Raising a lower bound a few operators at a time: one C–S σ bond and one lone pair of [HS···CH₃···H]⁻ with C 1.91 Å from S and 2.27 Å from H7, with one electron removed

The reacting complex [HS···CH₃···H]⁻, with C 1.91 Å from S and 2.27 Å from H7, in a straight line. We keep 4 electrons in 3 delocalized RHF/cc-pVDZ orbitals, named by their main parts, and freeze the other 24. Filled in the mean field: 1 = sp(S) + σ(C–S), 2 = sp(S) − σ(C–S). Empty: 3 = σ*(C–S).

Let a_p and b_p remove an up and a down electron from orbital p, and E_pq = a_p†a_q + b_p†b_q. Then H = Σ h_pq E_pq + ½ Σ (pq|rs) (E_pq E_rs − δ_qr E_ps) is defined by these rounded integrals, with h_pq = h_qp and (pq|rs) = (qp|rs) = (rs|pq). Any others are set to zero. That can drop small repulsion integrals, apart from their mean field, which we add to h. With that and the rounding, this H is only a model of the active space. Energies are in millihartree.
h11 = −1960, h22 = −1552, h33 = −955, h12 = 6, h13 = 149, h23 = −76
(11|11) = 531, (11|22) = 449, (11|33) = 404, (22|22) = 449, (22|33) = 396, (33|33) = 494
(12|12) = 105, (13|13) = 57, (23|23) = 89
(11|12) = −9, (11|13) = −67, (11|23) = 27, (22|12) = 3, (22|13) = −12, (22|23) = 22, (33|12) = −79, (33|13) = 18, (33|23) = −76
(12|23) = 58, (13|23) = −40

Here we take one electron away, and keep the same orbitals and geometry.

E₀ is the lowest energy of this finite-basis H for N↑ = 2 up and N↓ = 1 down electrons. Write u_p = a_p†a_p and d_p = b_p†b_p for the occupations. ⟨H⟩ is linear in the moments, the expectation values of normal-ordered products, which make up the reduced density matrices (RDMs). As H is real, we can take the state to be real, so that a product and its adjoint have the same moment. Minimizing ⟨H⟩ over all values of the moments that meet a chosen set of necessary conditions is a semidefinite program, and gives a lower bound (the variational 2-RDM method, or bootstrap).

The N-representability conditions that we impose are:
- Sum rules: ⟨(N↑ − 2)X⟩ = ⟨(N↓ − 1)X⟩ = 0, where X is 1, a_p†a_q or b_p†b_q.
- Products of occupations have the moments of some probability distribution over determinants. Any other moment has the box bounds ±0.5.
- The square O†O has ⟨O†O⟩ ≥ 0 for every real combination O of the operators in a chosen basis, so that their moment matrix ⟨A†B⟩ is positive semidefinite. It has a block for each way of changing N↑ and N↓: a†a (with b†b and 1), a†b, b†a, aa, ba, bb, a†a†, a†b†, b†b†, a, b, a† and b†. Complete blocks give the P (pair), Q (hole pair) and G (particle–hole) conditions.

This H is small enough to diagonalize, so we do that first. To make a trial state, we take the main kets of the exact lowest state, and optimize and round their amplitudes. This trial state, which we don't normalize, gives an upper bound. In its kets, pq creates the singlet pair a_p†b_q† + a_q†b_p†, pp creates a_p†b_p†, and a lone p creates a_p†.
ψ = 500|11 2⟩ + 35|23 1⟩ − 14|33 2⟩ + 13|11 3⟩ + 11|22 1⟩ − 9|33 1⟩ + 6|12 3⟩
Its energy is U ≈ −4159.315, and its correlation energy, counted from the determinant of its most occupied natural orbitals, is 7.1. The orbitals hold 1.99, 1.00 and 0.01 electrons. By the gap we mean U minus the lower bound, and by a gain or loss a rise or fall of the lower bound. We also solve with complete blocks beforehand, and use that bound and E₀ to judge our progress and decide when to stop.

We start with these operators in the basis:
Complete blocks: a†a†
The bound is then −5821.

At each step we look for single operators or small groups that would rule out the current minimizer, and shortlist them, mainly by cheap estimates that use ψ. We try each candidate by solving again, and keep the one that raises the bound most per operator. Those that we show or work through are picked afterwards: the winner, and a sample that favours large gains and violations. Choices are made before rounding, and ties or very near ties are broken arbitrarily. Gains, losses and computed bounds follow from the rounded gaps, so a very small gain or loss shows as zero. Moments, matrix entries, weights and other diagnostics are each rounded from unrounded values, so they can disagree in the last digits, or show as zero when small. Numbers are computed in floating point unless they are called proved. Proved bounds are rounded outwards, and the windows between them come from the printed numbers, as do percentages. By the minimizer we mean the optimal moments, taken near their analytic centre if they aren't unique.

The dual solution is a certificate: it writes ⟨H⟩ as the bound plus nonnegative terms, such as weighted squares. A term's slack is its value in ψ, so the slacks add up to the gap and show where the bound, or ψ, falls short. In a tight certificate, an operator's square can therefore have a large weight only if the operator nearly annihilates ψ. A certificate's split into squares isn't unique, so squares that we quote in different places can come from different splits. In tables, O combines the new operators, and perhaps some already in the basis, so that its square has a negative average at the minimizer.

Step 1. The gap is 1662. We try 22 candidates, and show 8.
Terms with most slack, taking at most one from each block: 210(0.5 + ⟨a1†b1†b2a2⟩) has 105; 210(0.5 + ⟨a1†b2†b1a2⟩) has 105; 206(0.5 − ⟨u3b2†b3⟩) has 103.
The off-diagonal moments that lower the minimizer's energy most, relative to ψ, are ⟨a1†a3⟩ = −0.5 (−0.01 in ψ; coefficient 298 in ⟨H⟩, counting every term with this moment), ⟨b1†b3⟩ = −0.5 (−0.07 in ψ; coefficient 298 in ⟨H⟩) and ⟨a1†b1†b2a2⟩ = −0.5 (0.00 in ψ; coefficient 210 in ⟨H⟩).
add | O | ⟨O†O⟩ | in ψ | gain
a1†a2, a2†a3, b3†b2, d3 | b3†b2 − d3 + 0.8 a1†a2 + 0.8 a2†a3 | −4.2 | 0.01 | 359
a2†a3, b3†b2, d3 | a2†a3 + b3†b2 − d3 | −3.0 | 0.01 | 219
a1†b2, a2†b1 | a1†b2 − a2†b1 | −1.0 | <0.01 | 105
b1†a1, b1†a3, b3†a3 | b1†a1 + b1†a3 − 0.7 b3†a3 | −3.4 | 0.02 | 252
b3a1, b3a2, b1a3, b2a3 | b3a1 − b3a2 + b1a3 − b2a3 | −6.0 | 0.03 | 384
a1†b2†, a2†b1†, a2†b2† | a2†b2† + 0.9 a1†b2† + 0.8 a2†b1† | −3.7 | <0.01 | 147
a1†b2†, a2†b2† | a1†b2† + a2†b2† | −2.0 | <0.01 | 24
a2†b1†, a2†b2†, a3†b1† | a2†b1† + 0.9 a3†b1† + 0.8 a2†b2† | −3.7 | 0.01 | 86
We keep b3a1, b3a2, b1a3 and b2a3. Since b3a2 takes an electron from the nearly empty σ*(C–S), it nearly annihilates ψ, and its square averages to only 0.0056 there. The new certificate has b3a2 in the square of b3a2 + 0.32 b2a3 − 0.29 b3a1 − 0.14 b1a3, with weight 282, and its cross terms with b3a2 supply all of the coefficient 178 of ⟨a2†b3†b2a3⟩ in ⟨H⟩.

Step 2. The gap is 1278. We try 22 candidates, and show 8.
(a) The minimizer has ⟨d3a1†a3⟩ = −0.5 (0.00 in ψ; coefficient 36 in ⟨H⟩), ⟨u1d3⟩ = 0 and ⟨u3d3⟩ = 0. For O = b3a1 + b3a3,
⟨O†O⟩ = ⟨u1d3⟩ + ⟨u3d3⟩ + 2⟨d3a1†a3⟩ = 0.00 + 0.00 − 1.00 = −1.00, against 0.01 in ψ.
Adding b3a3 would constrain ⟨u3b2†b3⟩, ⟨d3a2†a3⟩, ⟨u3b1†b3⟩ and ⟨d3a1†a3⟩, whose box-bound terms have slack 103 + 101 + 85 + 50 = 339. It gains 376.
(b) The minimizer has ⟨a1†b3†b2a2⟩ = −0.5 (0.00 in ψ; coefficient 116 in ⟨H⟩) and ⟨u2d2⟩ = 0. For O = b3a1 + b2a2,
⟨O†O⟩ = ⟨u1d3⟩ + ⟨u2d2⟩ + 2⟨a1†b3†b2a2⟩ = 0.00 + 0.00 − 1.00 = −1.00, against 0.01 in ψ.
Adding b2a2 would constrain ⟨a1†b3†b2a2⟩, ⟨a2†b2†b1a3⟩, ⟨u2b2†b3⟩ and ⟨d2a2†a3⟩, whose box-bound terms have slack 58 + 58 + 5 + 2 = 123. It gains 126.
(c) The minimizer has ⟨a1†b2†b1a2⟩ = −0.5 (0.00 in ψ; coefficient 210 in ⟨H⟩) and ⟨a1†b2†b3a2⟩ = −0.5 (0.00 in ψ; coefficient 116 in ⟨H⟩). For A = a1†b1, B = a1†b3 and C = a2†b2,
⟨A†A⟩ = ⟨d1⟩ − ⟨u1d1⟩ = 0
⟨A†B⟩ = ⟨b1†b3⟩ − ⟨u1b1†b3⟩ = −0.5, ⟨B†B⟩ = ⟨d3⟩ − ⟨u1d3⟩ = 0
⟨A†C⟩ = −⟨a1†b2†b1a2⟩ = 0.5, ⟨B†C⟩ = −⟨a1†b2†b3a2⟩ = 0.5, ⟨C†C⟩ = ⟨d2⟩ − ⟨u2d2⟩ = 0
So O = A + B − C has ⟨O†O⟩ = −3.0, against less than 0.01 in ψ.
Adding a1†b1, a1†b3 and a2†b2 would constrain ⟨a1†b2†b1a2⟩, ⟨a1†b2†b3a2⟩ and ⟨b1†b3⟩, whose box-bound terms have slack 105 + 58 + 13 = 176. They gain 218.
Gains from other candidates: a1†a2, u3 and b3†b2 → 191; b1†a1 and b1†a3 → 110; b2a1, b2a2 and b3a3 → 766; b2a2 and b3a3 → 602; a1†b1† and a2†b2† → 105.
We keep b3a3, which takes a pair from σ*(C–S). Since b3a3 takes an electron from the nearly empty σ*(C–S), it nearly annihilates ψ, and its square averages to only 0.0011 there. The new certificate has b3a3 in the square of b3a3 − 0.21 b2a3 − 0.2 b3a2 + 0.17 b1a3 + …, with weight 525.

Step 3. The gap is 902. We try 22 candidates, and show 8.
Off the diagonal, the energy is lowered most by ⟨a1†a3⟩ = −0.5 (−0.01 in ψ; coefficient 298 in ⟨H⟩), ⟨b1†b3⟩ = −0.5 (−0.07 in ψ; coefficient 298 in ⟨H⟩), ⟨a1†b1†b2a2⟩ = −0.5 (0.00 in ψ; coefficient 210 in ⟨H⟩) and ⟨a1†b2†b1a2⟩ = −0.5 (0.00 in ψ; coefficient 210 in ⟨H⟩).
The minimizer has ⟨a1†b3†b2a2⟩ = −0.5 (0.00 in ψ; coefficient 116 in ⟨H⟩), ⟨u1d3⟩ = 0 and ⟨u2d2⟩ = 0. For O = b3a1 + b2a2,
⟨O†O⟩ = ⟨u1d3⟩ + ⟨u2d2⟩ + 2⟨a1†b3†b2a2⟩ = 0.00 + 0.00 − 1.00 = −1.00, against 0.01 in ψ.
Adding b2a2 would constrain ⟨a2†b2†b3a3⟩, ⟨a1†b3†b2a2⟩, ⟨a2†b2†b1a3⟩, ⟨u2b2†b3⟩ and ⟨d2a2†a3⟩, whose box-bound terms have slack 89 + 58 + 58 + 12 + 5 = 222. It gains 226.
Other candidates:
add | O | ⟨O†O⟩ | in ψ | gain
a1†a2, b1†b2 | a1†a2 + b1†b2 | −1.0 | <0.01 | 105
a1†b2, a2†b1 | a1†b2 − a2†b1 | −1.0 | <0.01 | 105
b1a1, b2a1, b2a2 | b3a1 − 0.8 b2a1 + 0.8 b2a2 + 0.6 b1a1 | −2.8 | 0.30 | 545
b2a1 | b2a1 − b3a1 | −1.0 | 0.01 | 164
b1a2 | b3a2 + b2a3 + 0.7 b1a2 | −0.91 | 0.33 | 151
a1†b1†, a2†b2† | a1†b1† + a2†b2† | −1.0 | <0.01 | 105
a1†b2†, a2†b1†, a2†b2† | a1†b2† + a2†b1† + a2†b2† | −3.0 | 0.01 | 129
We keep b2a2, which takes a pair from sp(S) − σ(C–S).

Step 4. The gap is 676. We try 22 candidates, and show 12.
Terms with most slack: 210(0.5 + ⟨a1†b1†b2a2⟩) has 105; 210(0.5 + ⟨a1†b2†b1a2⟩) has 105; 116(0.5 + ⟨a1†b2†b3a2⟩) has 58.
(a) The minimizer has ⟨u1b2†b3⟩ = 0.5 (0.00 in ψ; coefficient 54 in ⟨H⟩), ⟨u1d2⟩ = 0 and ⟨u1d3⟩ = 0. For O = b2a1 − b3a1,
⟨O†O⟩ = ⟨u1d2⟩ + ⟨u1d3⟩ − 2⟨u1b2†b3⟩ = 0.00 + 0.00 − 1.00 = −1.00, against 0.01 in ψ.
Adding b2a1 would constrain ⟨a1†b2†b3a2⟩, ⟨d2a1†a3⟩, ⟨a1†b2†b3a3⟩ and ⟨u1b2†b3⟩, whose box-bound terms have slack 58 + 55 + 40 + 11 = 164. It gains 164.
(b) The minimizer has ⟨a1†b2†b3a3⟩ = 0.5 (0.00 in ψ; coefficient −80 in ⟨H⟩), ⟨u1b1†b2⟩ = 0.5 (−0.02 in ψ; coefficient −18 in ⟨H⟩), ⟨a1†b2†b1a2⟩ = −0.5 (0.00 in ψ; coefficient 210 in ⟨H⟩), ⟨u1d1⟩ = 1, ⟨u2d1⟩ = 1, ⟨u3d3⟩ = 0, ⟨d1a1†a2⟩ = 0.5, ⟨a1†b1†b3a3⟩ = −0.5 and ⟨a2†b1†b3a3⟩ = 0.5. For O = b2a1 − b3a3 − 0.6 b1a1 + 0.6 b1a2,
⟨O†O⟩ = ⟨u1d2⟩ + ⟨u3d3⟩ + 0.36⟨u1d1⟩ + 0.36⟨u2d1⟩ − 2⟨a1†b2†b3a3⟩ − 1.2⟨u1b1†b2⟩ + 1.2⟨a1†b2†b1a2⟩ + 1.2⟨a1†b1†b3a3⟩ − 1.2⟨a2†b1†b3a3⟩ − 0.72⟨d1a1†a2⟩ = 0.72 (diagonal) − 3.76 (cross terms) = −3.04, against 0.69 in ψ.
Adding b1a1, b2a1 and b1a2 would constrain ⟨a1†b1†b2a2⟩, ⟨a1†b2†b1a2⟩, ⟨a1†b2†b3a2⟩, ⟨d2a1†a3⟩ and 11 more, whose box-bound terms have slack 105 + 105 + 58 + 55 + 280 = 603. They gain 539, and separately they gain 138, 164 and 178.
(c) The minimizer has ⟨a1†b1†b2a2⟩ = −0.5 (0.00 in ψ; coefficient 210 in ⟨H⟩), ⟨d1⟩ = 1 and ⟨d2⟩ = 0. For O = a1†b2 − a2†b1,
⟨O†O⟩ = [⟨d2⟩ − ⟨u1d2⟩] + [⟨d1⟩ − ⟨u2d1⟩] + 2⟨a1†b1†b2a2⟩ = 0.00 + 0.00 − 1.00 = −1.00, against less than 0.01 in ψ.
Adding a1†b2 and a2†b1 would constrain ⟨a1†b1†b2a2⟩, whose box-bound term has slack 105. They gain 105.
Gains from other candidates: a1†a2, a2†a1 and b1†b2 → 210; a1†a2 and b1†b2 → 105; a2†a1 and b1†b2 → 105; a1†b1, a2†b1 and a2†b2 → 129; a1†b3 and a3†b2 → 40; b1a2 → 178; a1†b1† and a2†b2† → 105; a1†b2†, a2†b1† and a2†b2† → 129; a1†b2†, a2†b2† and a2†b3† → 81.
We keep b1a1, b2a1 and b1a2. The new certificate has b1a1 in the square of b2a2 + 0.54 b3a3 + 0.47 b1a1 + 0.11 b1a3 + …, with weight 222, and its cross terms with b1a1 supply all of the coefficient 114 of ⟨a1†b1†b3a3⟩ in ⟨H⟩.

Step 5. The gap is 136.6. We try 22 candidates, and show 10.
Slack in each block or other part of the certificate, leaving out any that rounds to zero: box bounds 40, ba 97.
Terms with most slack: the square of b2a1 − 0.85 b2a2 + 0.5 b1a2 − 0.47 b1a1 + … with weight 103 has 54; 40(0.5 − ⟨a1†a2⟩) has 20.
Off the diagonal, the energy is lowered most by ⟨a1†b1†b2a2⟩ = −0.39 (0.00 in ψ; coefficient 210 in ⟨H⟩), ⟨a1†b2†b1a2⟩ = −0.38 (0.00 in ψ; coefficient 210 in ⟨H⟩), ⟨u3a1†a2⟩ = 0.5 (0.00 in ψ; coefficient −78 in ⟨H⟩) and ⟨u1b1†b3⟩ = 0.04 (−0.07 in ψ; coefficient −134 in ⟨H⟩).
The minimizer has ⟨a1†b1†b2a2⟩ = −0.39 (0.00 in ψ; coefficient 210 in ⟨H⟩), ⟨u1⟩ = 1, ⟨u2⟩ = 1.00, ⟨d1⟩ = 0.81, ⟨d2⟩ = 0.18, ⟨u1d1⟩ = 0.81 and ⟨u2d2⟩ = 0.18. For O = a1†b1† + a2†b2†,
⟨O†O⟩ = [1 − ⟨u1⟩ − ⟨d1⟩ + ⟨u1d1⟩] + [1 − ⟨u2⟩ − ⟨d2⟩ + ⟨u2d2⟩] + 2⟨a1†b1†b2a2⟩ = 0.00 + 0.00 − 0.78 = −0.78, against 0.002 in ψ.
Adding a1†b1† and a2†b2† gains 64.5.
Other candidates:
add | O | ⟨O†O⟩ | in ψ | gain
1, a1†a2 | a1†a2 − 0.4 | −0.24 | 0.16 | 36.0
a1†a2, u3, b1†b2 | a1†a2 − 0.8 u3 + 0.5 b1†b2 | −1.1 | <0.01 | 94.5
a1†a3, a2†a3 | a1†a3 + a2†a3 | −1.0 | <0.01 | 39.9
a1†b1, a2†b2 | a1†b1 − a2†b2 | −0.77 | 0.002 | 61.6
a3a1, a3a2 | a3a1 − a3a2 | −1.0 | <0.01 | 39.9
a1†b1†, a1†b2†, a2†b2† | a2†b2† + 0.7 a1†b1† + 0.7 a1†b2† | −1.1 | <0.01 | 105.9
a1†b2†, a2†b1†, a2†b2† | a1†b2† + 0.7 a2†b1† + 0.7 a2†b2† | −1.1 | <0.01 | 104.5
a1†b3†, a2†b3† | a1†b3† + a2†b3† | −1.0 | <0.01 | 39.8
a1†, a2† | a1† + a2† | −1.0 | <0.01 | 39.9
We keep a1†b1†, a1†b2† and a2†b2†. The new certificate has a2†b2† in the square of a2†b2† + 0.76 a1†b1† + 0.33 a1†b2†, with weight 133, and its cross terms with a2†b2† supply 201 of the coefficient 210 of ⟨a1†b1†b2a2⟩ in ⟨H⟩.

If a square averages to −v at the minimizer, forcing it up to zero should raise the bound by about kv²/2, where k is its stiffness. A new operator often gains more than that, since it allows other squares too. One extra solve gives the stiffness of every square: 1/k = gᵀ(∇²Φ)⁻¹g, where g is the gradient of that average with respect to the independent moments, and Φ = −μ Σ log det is the interior-point solver's barrier, summed over the blocks and scalar inequalities, at the central path's point with μ = gap/200. These estimates can be a poor guide, so we leave them out at steps where box bounds account for much of the gap, and out of a step's table, or its set of worked examples, if that has an estimate far above the gap.

Step 6. The gap is 30.7. We try 22 candidates, and show 6.
Terms with most slack: the square of b2a1 + 0.3 b1a2 + 0.15 b2a3 + 0.13 b3a2 + … with weight 341 has 28.
The minimizer has ⟨a1†b2†b1a2⟩ = −0.26 (0.00 in ψ; coefficient 210 in ⟨H⟩), ⟨d1⟩ = 0.92, ⟨d2⟩ = 0.08, ⟨u1d1⟩ = 0.92 and ⟨u2d2⟩ = 0.07. For O = a1†b1 − a2†b2,
⟨O†O⟩ = [⟨d1⟩ − ⟨u1d1⟩] + [⟨d2⟩ − ⟨u2d2⟩] + 2⟨a1†b2†b1a2⟩ = 0.00 + 0.01 − 0.52 = −0.51, against 0.002 in ψ.
Adding a1†b1 and a2†b2 would give the enlarged matrix the lowest eigenvalue −0.26, whose eigenvector's square has stiffness 1000, which suggests a gain of 34, except that a gain can't exceed the gap. They gain 28.2.
Other candidates:
add | lowest eigenvector of the enlarged matrix | eigenvalue −v | eigenvector's square in ψ | k | kv²/2 | gain
a1†a2, u3 | 0.8 a1†a2 − 0.7 u3 | −0.014 | 0.0020 | 4000 | 0.4 | 0.5
a1†a2, b1†b2 | 0.8 a1†a2 + 0.7 b1†b2 | −0.22 | 0.001 | 2000 | 48 | 27.5
a2†a1, b2†b1 | a2†a1 + 0.3 b2†b1 | −0.064 | 0.069 | 3300 | 6.8 | 8.5
a1†b3, a2†b2 | 0.7 a1†b3 + 0.7 a2†b2 | −0.017 | 0.0036 | 18000 | 2.6 | 2.4
a2†b1† | 0.7 a2†b1† + 0.7 a1†b2† + 0.05 a1†b1† + … | −0.26 | 0.002 | 1000 | 34 | 28.2
We keep a2†b1†, which puts a pair into sp(S) + σ(C–S) and sp(S) − σ(C–S). The new certificate has a2†b1† in the square of a2†b1† + 0.85 a1†b2† + 0.69 a1†b1† + 0.58 a2†b2†, with weight 112, and its cross terms with a2†b1† supply 190 of the coefficient 210 of ⟨a1†b2†b1a2⟩ in ⟨H⟩.

Step 7. The gap is 2.532. We try 22 candidates, and show 8.
Slack by part: determinants 0.09, ba 1.86, a†b† 0.58.
The minimizer has ⟨a1†b3†b1a2⟩ = −0.041 (0.00 in ψ; coefficient 0 in ⟨H⟩), ⟨u2⟩ = 0.99, ⟨d3⟩ = 0.01, ⟨u1u2⟩ = 0.99 and ⟨d1d3⟩ = 0. For O = a1†a2 + b1†b3,
⟨O†O⟩ = [⟨u2⟩ − ⟨u1u2⟩] + [⟨d3⟩ − ⟨d1d3⟩] + 2⟨a1†b3†b1a2⟩ = 0.000 + 0.010 − 0.082 = −0.072, against 0.0073 in ψ.
Adding a1†a2 and b1†b3 would give eigenvalue −0.036 and stiffness 980, so we expect 0.64. They gain 0.429.
Other candidates:
add | eigenvector | −v | in ψ | k | kv²/2 | gain
a1†b1, a1†b3, a2†b3 | 0.7 a1†b1 − 0.6 a2†b3 + 0.4 a1†b3 | −0.049 | 0.0009 | 770 | 0.92 | 1.089
a1†b1, a2†b1, a2†b3 | 0.7 a2†b3 − 0.6 a1†b1 − 0.4 a2†b1 | −0.051 | 0.0001 | 760 | 1.0 | 1.100
a1†b1, a2†b2 | 0.9 a1†b1 − 0.5 a2†b2 | −0.0023 | 0.00036 | 410000 | 1.1 | 0.421
a1†b2, a2†b1 | 0.8 a1†b2 − 0.6 a2†b1 | −0.0018 | 0.00022 | 320000 | 0.52 | 0.237
a1†b3† | 0.7 a1†b3† + 0.6 a2†b1† − 0.4 a1†b1† + 0.05 a1†b2† + … | −0.048 | 0.0018 | 750 | 0.86 | 1.088
a2†b3† | 0.7 a2†b1† + 0.7 a2†b3† + 0.2 a1†b1† + 0.07 a1†b2† + … | −0.029 | 0.0030 | 970 | 0.41 | 0.958
a3†b2† | 0.7 a2†b1† + 0.6 a2†b2† + 0.4 a1†b1† + 0.07 a3†b2† + … | −0.0037 | 0.00033 | 86000 | 0.59 | 0.800
We keep a1†b3†, which puts a pair into sp(S) + σ(C–S) and σ*(C–S).

Step 8. The gap is 1.444. We try 22 candidates, and show 7.
Terms with most slack: the square of b3a3 + 0.67 b3a2 + 0.17 b2a3 + 0.17 b3a1 + … with weight 458 has 0.67; the square of a1†b2† + 0.63 a2†b1† + 0.46 a2†b2† + 0.34 a1†b1† + … with weight 145 has 0.25.
(a) The minimizer has ⟨a1†a3⟩ = −0.0079 (−0.0099 in ψ; coefficient 298 in ⟨H⟩) and ⟨a1†b1†b2a2⟩ = −0.0022 (0.0000 in ψ; coefficient 210 in ⟨H⟩). For A = a1†b1†, B = a3†b1† and C = a2†b2†,
⟨A†A⟩ = 1 − ⟨u1⟩ − ⟨d1⟩ + ⟨u1d1⟩ = 0.0021
⟨A†B⟩ = −⟨a1†a3⟩ + ⟨d1a1†a3⟩ = −0.0033, ⟨B†B⟩ = 1 − ⟨u3⟩ − ⟨d1⟩ + ⟨u3d1⟩ = 0.0033
⟨A†C⟩ = ⟨a1†b1†b2a2⟩ = −0.0022, ⟨B†C⟩ = ⟨a2†b2†b1a3⟩ = −0.0008, ⟨C†C⟩ = 1 − ⟨u2⟩ − ⟨d2⟩ + ⟨u2d2⟩ = 0.002
So O = A + 0.8B + 0.7C has ⟨O†O⟩ = −0.0041, against 0.00093 in ψ.
Adding a3†b1† would give eigenvalue −0.0020 and stiffness 230000, so we expect 0.46. It gains 0.464.
(b) The minimizer has ⟨a1†b1†b3a2⟩ = −0.015 (0.001 in ψ; coefficient 0 in ⟨H⟩), ⟨u1⟩ = 0.998, ⟨d1⟩ = 0.99, ⟨d3⟩ = 0.006, ⟨u1u2⟩ = 0.992, ⟨d1d3⟩ = 0, ⟨b1†b3⟩ = −0.066 and ⟨d1a1†a2⟩ = 0.00. For O = b1†b3 + 0.9 a2†a1 + 0.1 d1,
⟨O†O⟩ = [⟨d3⟩ − ⟨d1d3⟩] + 0.81[⟨u1⟩ − ⟨u1u2⟩] + 0.01⟨d1⟩ + 1.8⟨a1†b1†b3a2⟩ + 0.2⟨b1†b3⟩ + 0.18⟨d1a1†a2⟩ = 0.006 + 0.005 + 0.010 − 0.027 − 0.013 + 0.000 = −0.019, against 0.0070 in ψ.
Adding a2†a1, d1 and b1†b3 would give eigenvalue −0.012 and stiffness 1400, so we expect 0.10. They gain 0.100.
Gains from other candidates: a1†b3 and a2†b1 → 0.129; a2†b2 and a3†b2 → 0.030; a3†b1 and a3†b3 → 0.544; a2†b3† → 0.154; a3†b2† → 0.402.
We keep a3†b1†, which puts a pair into sp(S) + σ(C–S) and σ*(C–S).

Step 9. The gap is 0.980. We try 22 candidates, and show 11.
Slack by part: determinants 0.03, ba 0.66, a†b† 0.29.
(a) The minimizer has ⟨u3⟩ = 0.0067 (0.0052 in ψ) and ⟨a2†a3⟩ = 0.0271 (0.0257 in ψ; coefficient −152 in ⟨H⟩). For A = a3†b1†, B = a2†b1† and C = a3†b3†,
⟨A†A⟩ = 1 − ⟨u3⟩ − ⟨d1⟩ + ⟨u3d1⟩ = 0.0039
⟨A†B⟩ = −⟨a2†a3⟩ + ⟨d1a2†a3⟩ = −0.0002, ⟨B†B⟩ = 1 − ⟨u2⟩ − ⟨d1⟩ + ⟨u2d1⟩ = 0.004
⟨A†C⟩ = −⟨b1†b3⟩ + ⟨u3b1†b3⟩ = 0.070, ⟨B†C⟩ = ⟨a2†b1†b3a3⟩ = 0.023, ⟨C†C⟩ = 1 − ⟨u3⟩ − ⟨d3⟩ + ⟨u3d3⟩ = 0.99
So O = A + 0.3B − 0.08C has ⟨O†O⟩ = −0.0018, against 0.00004 in ψ.
Adding a3†b3† would give eigenvalue −0.0021 and stiffness 210000, so we expect 0.46. It gains 0.487.
(b) The minimizer has ⟨a1†b2†b1a2⟩ = −0.0022 (−0.0007 in ψ; coefficient 210 in ⟨H⟩). For A = a1†b1 and B = a2†b2,
⟨A†A⟩ = ⟨d1⟩ − ⟨u1d1⟩ = 0
⟨A†B⟩ = −⟨a1†b2†b1a2⟩ = 0.0022, ⟨B†B⟩ = ⟨d2⟩ − ⟨u2d2⟩ = 0.0034
So O = A − 0.5B has ⟨O†O⟩ = −0.0014, against 0.00029 in ψ.
Adding a1†b1 and a2†b2 would give eigenvalue −0.0011 and stiffness 940000, so we expect 0.57. They gain 0.265.
(c) The minimizer has ⟨a1†b1†b3a2⟩ = −0.014 (0.001 in ψ; coefficient 0 in ⟨H⟩), ⟨u1⟩ = 0.998, ⟨u2⟩ = 0.995, ⟨d1⟩ = 0.990, ⟨d3⟩ = 0.006, ⟨u1d1⟩ = 0.990 and ⟨u2d3⟩ = 0.005. For O = a1†b1† + 0.9 a2†b3†,
⟨O†O⟩ = [1 − ⟨u1⟩ − ⟨d1⟩ + ⟨u1d1⟩] + 0.81[1 − ⟨u2⟩ − ⟨d3⟩ + ⟨u2d3⟩] + 1.8⟨a1†b1†b3a2⟩ = 0.002 + 0.003 − 0.025 = −0.020, against 0.0053 in ψ.
Adding a2†b3† would give eigenvalue −0.012 and stiffness 1400, so we expect 0.10. It gains 0.179.
Gains from other candidates: a1†a2, a3†a2 and b1†b2 → 0.134; a2†a1, a3†a1 and b1†b3 → 0.078; a1†b1 and a1†b2 → 0.050; a1†b3 and a2†b1 → 0.118; a1†b3 and a3†b1 → 0.059; a2†b2 and a3†b3 → 0.160; a3†b1 and a3†b3 → 0.389; a3†b2† → 0.268.
We keep a3†b3†, which puts a pair into σ*(C–S). To see why a3†b1† and a3†b3† go together, note that a3†b1†|23 1⟩ = a3†b3†|11 2⟩. These kets have amplitudes 35 and 500 in ψ, so they cancel in a3†b1† − 0.07 a3†b3†. Its square averages to 0.00048 in ψ, against 0.0053 for a3†b1† alone. The new certificate has a3†b3† in the square of a3†b1† − 0.55 a1†b1† + 0.4 a1†b3† − 0.1 a3†b3† + …, with weight 214, and its cross terms with a3†b3† supply 24 of the coefficient 114 of ⟨a1†b1†b3a3⟩ in ⟨H⟩.

Step 10. The gap is 0.493. We try 22 candidates, and show 9.
Terms with most slack: the square of b3a3 + 0.59 b3a1 + 0.52 b3a2 + 0.18 b2a3 + … with weight 292 has 0.17; the square of a1†b2† + 0.45 a2†b1† − 0.31 a1†b3† + 0.27 a1†b1† + … with weight 173 has 0.15.
(a) The minimizer has ⟨u2d2⟩ = 0.0013 (0.0005 in ψ). For A = a2†b2 and B = a3†b1,
⟨A†A⟩ = ⟨d2⟩ − ⟨u2d2⟩ = 0.00315
⟨A†B⟩ = −⟨a2†b1†b2a3⟩ = 0.0584, ⟨B†B⟩ = ⟨d1⟩ − ⟨u3d1⟩ = 0.99
So O = A − 0.06B has ⟨O†O⟩ = −0.00029, against 0.000004 in ψ.
Adding a2†b2 and a3†b1 would give eigenvalue −0.00030 and stiffness 520000, so we expect 0.023. They gain 0.027.
(b) The minimizer has ⟨b1†b2⟩ = −0.011 (−0.023 in ψ; coefficient 12 in ⟨H⟩). For A = a2†b1†, B = a1†b1†, C = a1†b2† and D = a3†b2†,
⟨A†A⟩ = 1 − ⟨u2⟩ − ⟨d1⟩ + ⟨u2d1⟩ = 0.0038
⟨A†B⟩ = −⟨a1†a2⟩ + ⟨d1a1†a2⟩ = −0.0012, ⟨B†B⟩ = 1 − ⟨u1⟩ − ⟨d1⟩ + ⟨u1d1⟩ = 0.0014
⟨A†C⟩ = ⟨a1†b2†b1a2⟩ = −0.0017, ⟨B†C⟩ = −⟨b1†b2⟩ + ⟨u1b1†b2⟩ = 0.0003, ⟨C†C⟩ = 1 − ⟨u1⟩ − ⟨d2⟩ + ⟨u1d2⟩ = 0.0010
⟨A†D⟩ = ⟨a2†b1†b2a3⟩ = −0.058, ⟨B†D⟩ = ⟨a1†b1†b2a3⟩ = −0.007, ⟨C†D⟩ = −⟨a1†a3⟩ + ⟨d2a1†a3⟩ = 0.006, ⟨D†D⟩ = 1 − ⟨u3⟩ − ⟨d2⟩ + ⟨u3d2⟩ = 0.99
So O = A + 0.6B + 0.5C + 0.06D has ⟨O†O⟩ = −0.0019, against 0.00016 in ψ.
Adding a3†b2† would give eigenvalue −0.0016 and stiffness 150000, so we expect 0.19. It gains 0.228.
(c) The minimizer has ⟨a1†b1†b3a2⟩ = −0.013 (0.001 in ψ; coefficient 0 in ⟨H⟩). For A = a1†b1† and B = a2†b3†,
⟨A†A⟩ = 1 − ⟨u1⟩ − ⟨d1⟩ + ⟨u1d1⟩ = 0.001
⟨A†B⟩ = ⟨a1†b1†b3a2⟩ = −0.013, ⟨B†B⟩ = 1 − ⟨u2⟩ − ⟨d3⟩ + ⟨u2d3⟩ = 0.004
So O = A + 0.9B has ⟨O†O⟩ = −0.019, against 0.0053 in ψ.
Adding a2†b3† would give eigenvalue −0.012 and stiffness 460, so we expect 0.033. It gains 0.091.
Gains from other candidates: a2†a1, a3†a1 and b1†b3 → 0.017; a2†a1, d1 and b1†b3 → 0.021; a1†b1 and a2†b2 → 0.157; a1†b3 and a2†b1 → 0.027; a2†b2 and a3†b3 → 0.111; a3†b1 and a3†b3 → 0.117.
We keep a3†b2†, which puts a pair into sp(S) − σ(C–S) and σ*(C–S). Note that a2†b1†|23 1⟩ = −a3†b2†|11 2⟩ and a2†b1†|12 3⟩ = a3†b2†|11 2⟩. In ψ, |23 1⟩, |12 3⟩ and |11 2⟩ have amplitudes 35, 6 and 500, so they cancel in a2†b1† + 0.058 a3†b2†. Its square averages to 0.00034 in ψ, against 0.0036 for a2†b1† alone. The new certificate has a3†b2† in the square of a2†b1† + 0.53 a1†b2† + 0.48 a1†b1† + 0.06 a3†b2† + …, with weight 176, and its cross terms with a3†b2† supply 20 of the coefficient 116 of ⟨a2†b1†b2a3⟩ in ⟨H⟩.

Step 11. The gap is 0.265. We try 22 candidates, and show 8.
Slack by part: determinants 0.021, ba 0.206, a†b† 0.038.
add | eigenvector | −v | in ψ | k | kv²/2 | gain
u1, a1†a3, b3†b1 | a1†a3 + 0.03 b3†b1 + 0.015 u1 | −0.00020 | 0.000042 | 1900000 | 0.038 | 0.034
a2†a1, b1†b3 | 0.7 a2†a1 + 0.7 b1†b3 | −0.0017 | 0.0058 | 2100 | 0.003 | 0.003
a1†b1, a1†b3 | 0.9 a1†b1 − 0.4 a1†b3 | −0.00022 | 0.000001 | 2000000 | 0.048 | 0.042
a1†b1, a3†b2 | a1†b1 + 0.3 a3†b2 | −0.00011 | 0.000029 | 4200000 | 0.025 | 0.017
a1†b3, a2†b1 | 0.7 a1†b3 − 0.7 a2†b1 | −0.0059 | 0.0014 | 2100 | 0.037 | 0.035
a1†b3, a2†b1, a3†b1 | 0.7 a1†b3 − 0.7 a2†b1 − 0.04 a3†b1 | −0.0076 | 0.00001 | 2100 | 0.061 | 0.169
a3†b1, a3†b3 | a3†b3 + 0.07 a3†b1 | −0.00066 | 0 | 1200000 | 0.26 | 0.179
a2†b3† | 0.8 a1†b1† + 0.6 a2†b3† − 0.05 a2†b2† + 0.04 a3†b3† + … | −0.0063 | 0.0012 | 2200 | 0.044 | 0.078
We keep a3†b1 and a3†b3. Note that a3†b3|23 1⟩ = −a3†b1|11 2⟩. These kets have amplitudes 35 and 500 in ψ, so they cancel in a3†b3 + 0.07 a3†b1. Its square averages to 0 in ψ, against 0.0048 for a3†b3 alone. The new certificate has a3†b1 in the square of a3†b3 + 0.07 a3†b1, with weight 381, and its cross terms with a3†b1 supply 54 of the coefficient 298 of ⟨b1†b3⟩ in ⟨H⟩.

With 19 operators added, the bound is −4159.401 and the gap is 0.086. We stop here, because little is left to gain in this way.

To judge what completing one block would gain, we can add up kv²/2 over the negative eigenvectors that it would have at the last minimizer:
block | lowest eigenvalue | Σ kv²/2 | gain
a†a | −0.0057 | 0.070 | 0.083
a†b | −0.0075 | 0.22 | 0.083
b†a | 0 | 0 | 0.000
aa | 0.0007 | 0 | 0.000
bb | 0 | 0 | 0.000
a†b† | −0.0060 | 0.031 | 0.073
b†b† | 0.0010 | 0 | 0.000
Completing every block, which gives all of P, Q and G, would leave a gap of 0.003. Adding the T1 and T2 conditions as well, ⟨O†O + OO†⟩ ≥ 0 for every cubic O, would leave 0.003.

For a proof in whole numbers, we take the conditions that we chose, and leave out operators or split blocks wherever that loses little. We then search for whole numbers near their sum-of-squares certificate for 100⟨H⟩, by lattice reduction and simulated annealing. Each Gram matrix Z below is given by its lower triangle. It is positive semidefinite, since in Gaussian elimination every pivot is positive, and so Σ Z_AB ⟨A†B⟩ ≥ 0.

a3†b3: 38653
a3†b1: 2717 191
Pivots: 38653, 0.02

b3a3: 119855
b2a3: −10704 60647
b1a3: 9590 −2599 50729
b3a2: 3845 8900 −4000 17094
b2a2: 8900 13263 4142 −942 5490
b2a1: −3807 5033 −1813 5800 −158 2294
b3a1: 9057 −4104 3714 −4280 1277 −1796 2272
b1a2: −2463 4682 −1818 1727 564 806 −761 494
b1a1: 4223 −441 1268 0 409 −173 410 −122 168
Pivots: 119855, 59691, 49911, 15213, 594, 24, 30, 0.02, 0.09

a1†b1†: 46855
a3†b1†: −1189 25552
a2†b1†: 2842 15963 25492
a1†b3†: −4183 1986 761 12154
a2†b2†: 10091 1658 5428 4523 5713
a1†b2†: 4965 1813 9694 1354 4078 5557
a3†b3†: 1477 −2146 −1537 −478 0 −193 230
a3†b2†: 441 391 1118 104 382 546 −38 58
Pivots: 46855, 25522, 15245, 11640, 106, 84, 0.01, 0.02

Sum rules: (N↑ − 2)(−7800 a1†a2 − 14000 a1†a3 + 5400 a2†a3 − 11384 b1†b2 − 5854 b1†b3 + 6284 b2†b3) + (N↓ − 1)(−7240 a1†a2 − 13558 a1†a3 − 22890 a2†a3 − 7800 b1†b2 − 14000 b1†b3 + 5400 b2†b3)
Subtract the averages of all these from 100⟨H⟩. For example, these coefficients of 100⟨H⟩ split as follows:
⟨a1†a3⟩: 29800 = 2242 (a†b†) + 27558 (sum rules)
⟨a2†a3⟩: −15200 = −32690 (a†b†) + 17490 (sum rules)
⟨b1†b3⟩: 29800 = 5434 (a†b) + 12658 (a†b†) + 11708 (sum rules)
⟨u1b1†b3⟩: −13400 = 820 (ba) − 8366 (a†b†) − 5854 (sum rules)
⟨u2a1†a3⟩: −14000 = −14000 (sum rules)
⟨d1a1†a3⟩: −13400 = 2536 (ba) − 2378 (a†b†) − 13558 (sum rules)
⟨a1†b1†b3a3⟩: 11400 = 8446 (ba) + 2954 (a†b†)
⟨u2b1†b3⟩: −2400 = 3454 (ba) − 5854 (sum rules)
⟨a2†b1†b2a3⟩: 11600 = 9364 (ba) + 2236 (a†b†)
⟨a2†b1†b3a3⟩: −8000 = −4926 (ba) − 3074 (a†b†)
The part of the remainder that has only occupations is −121611 − 131434⟨u1⟩ − 123995⟨u2⟩ − 69660⟨u3⟩ − 98292⟨d1⟩ − 143872⟨d2⟩ − 121769⟨d3⟩ + 34400⟨u1u2⟩ + 34700⟨u1u3⟩ + 6077⟨u1d1⟩ + 37049⟨u1d2⟩ + 25974⟨u1d3⟩ + 30700⟨u2u3⟩ + 18914⟨u2d1⟩ + 33697⟨u2d2⟩ + 22506⟨u2d3⟩ − 35690⟨u3d1⟩ − 21105⟨u3d2⟩ − 32032⟨u3d3⟩ + 34400⟨d1d2⟩ + 34700⟨d1d3⟩ + 30700⟨d2d3⟩.
Its lowest values on determinants are −415941 on u1u2d1, −415933 on u1u3d2, −415929 on u1u2d3, −415910 on u1u3d1, −415861 on u2u3d3 and −415846 on u2u3d2.
Every other moment cancels.
So E₀ ≥ −415941/100. The computed bound was −4159.401, so this shorter proof gives up 0.009.

With the trial state, we have proved −4159.410 ≤ E₀ ≤ −4159.314, a window of 0.096, or 1.4% of ψ's correlation energy. Our earlier diagonalization gave E₀ ≈ −4159.317, so the lower bound is off by 0.093 and the upper by 0.003.